Critical couplings of the tail 1/r⁷ + 1/r¹⁴ outside a hard core, from Birman–Schwinger traces

In the continuum in three dimensions, H = −∇² − g v(r) (ħ = 1, mass ½), with v(r) = 1/r⁷ + 1/r¹⁴ outside a hard core at r = 1, where the wavefunction vanishes. Bound states with ℓ = 0 appear at couplings g₁ < g₂ < …. Bound the first two from the sums Tₙ = Σⱼ gⱼ⁻ⁿ, then repeat for ℓ = 1 and for ℓ = 2.

Bounds are rounded outwards (lower ones down, upper ones up). Percentages come from the printed numbers.

At zero energy the decaying radial function is f/r, with f″ = −g v f and f(∞) = 1. It fits the core when the Jost function D(g) = f(1) vanishes. In f = Σ(−g)ⁿfₙ, with f₀ = 1, the step from v fₙ to fₙ₊₁ turns r^(−p) into r^(2−p)/((p − 2)(p − 1)). With D = Σ(−g)ⁿdₙ:

v f₀ = 1/r⁷ + 1/r¹⁴
f₁ = 1/(30r⁵) + 1/(156r¹²)
d₁ = 1/30 + 1/156 = 31/780 ≈ 0.03974359
v f₁ = 1/(30r¹²) + 31/(780r¹⁹) + 1/(156r²⁶)
f₂ = 1/(3300r¹⁰) + 31/(238680r¹⁷) + 1/(93600r²⁴)
d₂ = 1/3300 + 31/238680 + 1/93600 = 23293/52509600 ≈ 0.0004435951
d₃ ≈ 2.287772×10⁻⁶, d₄ ≈ 6.764702×10⁻⁹, d₅ ≈ 1.294645×10⁻¹¹, d₆ ≈ 1.733412×10⁻¹⁴

Decimals are shown rounded, and later steps use unrounded values. D is the determinant Π(1 − g/gⱼ) of a positive kernel, so T₁ = d₁, T₂ = d₁T₁ − 2d₂, and so on by Newton's identities:

T₂ = 961/608400 − 23293/26254800 = 29539/42664050 ≈ 0.00069236277
T₃ = 915709/33277959000 − 722083/40957488000 + 652231313/95031524016000 ≈ 0.000016750237
T₄ ≈ 6.65714533×10⁻⁷ − 3.07128717×10⁻⁷ + 9.0924263×10⁻⁸ − 2.7058809×10⁻⁸ ≈ 4.2245127×10⁻⁷
T₅ ≈ 1.0739254×10⁻⁸, T₆ ≈ 2.7346683×10⁻¹⁰

Positivity means Tₙ^(−1/n) < g₁ < Tₙ₋₁/Tₙ. By Bonferroni's inequalities, the first zero of D cut off at order n is a lower bound for odd n and an upper one for even n. A validated node count gives 39.251788 < g₁ < 39.251789, and brackets give each printed bound's relative error, from the middle of that interval.

n | Tₙ^(−1/n) | Tₙ₋₁/Tₙ | zero at order n
1 | 25.1 (36%) | none | 25.1 (36%)
2 | 38.0 (3.2%) | 57.5 (46%) | none
3 | 39.08 (0.44%) | 41.4 (5.5%) | 38.29 (2.5%)
4 | 39.224 (0.071%) | 39.66 (1.0%) | 39.335 (0.21%)
5 | 39.2468 (0.013%) | 39.338 (0.22%) | 39.2474 (0.011%)
6 | 39.25086 (0.0024%) | 39.271 (0.049%) | 39.25196 (0.00044%)

Four traces also define a 2×2 Ritz problem, (T₁ − gT₂)(T₃ − gT₄) = (T₂ − gT₃)², or g² − 435.6442g + 15634.42 = 0. Its roots G₁ ≈ 39.463 and G₂ ≈ 396.18 give g₁ ≤ 39.47, 1.9 times closer than T₃/T₄, and g₂ ≤ 397. Taking G₂⁻⁴ ≈ 4.06×10⁻¹¹ out of T₄ raises that trace's bound from 39.22435 to g₁ ≥ 39.22530, which removes 3.5% of its error. Taking G₁⁻² ≈ 0.00064213 out of T₂ gives g₂ ≥ 141, which is 18% below the node count's g₂ ≈ 172.17.

For ℓ = 1, the divisor is (p − 2)(p + 1):
v f₀ = 1/r⁷ + 1/r¹⁴
f₁ = 1/(40r⁵) + 1/(180r¹²)
d₁ = 1/40 + 1/180 = 11/360 ≈ 0.03055556
v f₁ = 1/(40r¹²) + 11/(360r¹⁹) + 1/(180r²⁶)
f₂ = 1/(5200r¹⁰) + 11/(122400r¹⁷) + 1/(116640r²⁴)
d₂ = 1/5200 + 11/122400 + 1/116640 = 18737/64443600 ≈ 0.0002907504
d₃ ≈ 1.337487×10⁻⁶, d₄ ≈ 3.617923×10⁻⁹
T₂ = 121/129600 − 18737/32221800 = 90773/257774400 ≈ 0.0003521413
T₃ = 998503/92798784000 − 206107/23199696000 + 11421163/2846424240000 ≈ 5.888293×10⁻⁶
T₄ ≈ 1.799201×10⁻⁷ − 1.023852×10⁻⁷ + 4.08676×10⁻⁸ − 1.44717×10⁻⁸ ≈ 1.039308×10⁻⁷
Then g² − 572.1499g + 29027.44 = 0, so 55.696 ≤ g₁ ≤ 56.27 and, from T₂, 166 ≤ g₂ ≤ 516.

For ℓ = 2, the divisor is (p − 2)(p + 3):
v f₀ = 1/r⁷ + 1/r¹⁴
f₁ = 1/(50r⁵) + 1/(204r¹²)
d₁ = 1/50 + 1/204 = 127/5100 ≈ 0.02490196
v f₁ = 1/(50r¹²) + 127/(5100r¹⁹) + 1/(204r²⁶)
f₂ = 1/(7500r¹⁰) + 127/(1907400r¹⁷) + 1/(141984r²⁴)
d₂ = 1/7500 + 127/1907400 + 1/141984 ≈ 0.0002069592
d₃ ≈ 8.604465×10⁻⁷, d₄ ≈ 2.146955×10⁻⁹
T₂ = 16129/26010000 − 3434359/8297190000 = 23761/115238750 ≈ 0.0002061893
T₃ ≈ 5.134518×10⁻⁶ − 5.153689×10⁻⁶ + 2.581340×10⁻⁶ ≈ 2.562169×10⁻⁶
T₄ ≈ 6.380303×10⁻⁸ − 4.267277×10⁻⁸ + 2.142681×10⁻⁸ − 8.587819×10⁻⁹ ≈ 3.396925×10⁻⁸
Then g² − 722.8469g + 48451.66 = 0, so 73.66 ≤ g₁ ≤ 74.77 and, from T₂, 191 ≤ g₂ ≤ 649.

In these two cases node counts give g₁ ≈ 55.769 and 73.815, and g₂ ≈ 208.65 and 246.76, so g₂/g₁ goes from 4.39 to 3.74 and 3.34. Bargmann's 1/T₁ now falls short of g₁ by 41% and 46%, and T₂^(−1/2) by 4.4% and 5.7%. Since 74.77 < 141, the first ℓ = 2 level binds before the second ℓ = 0 level.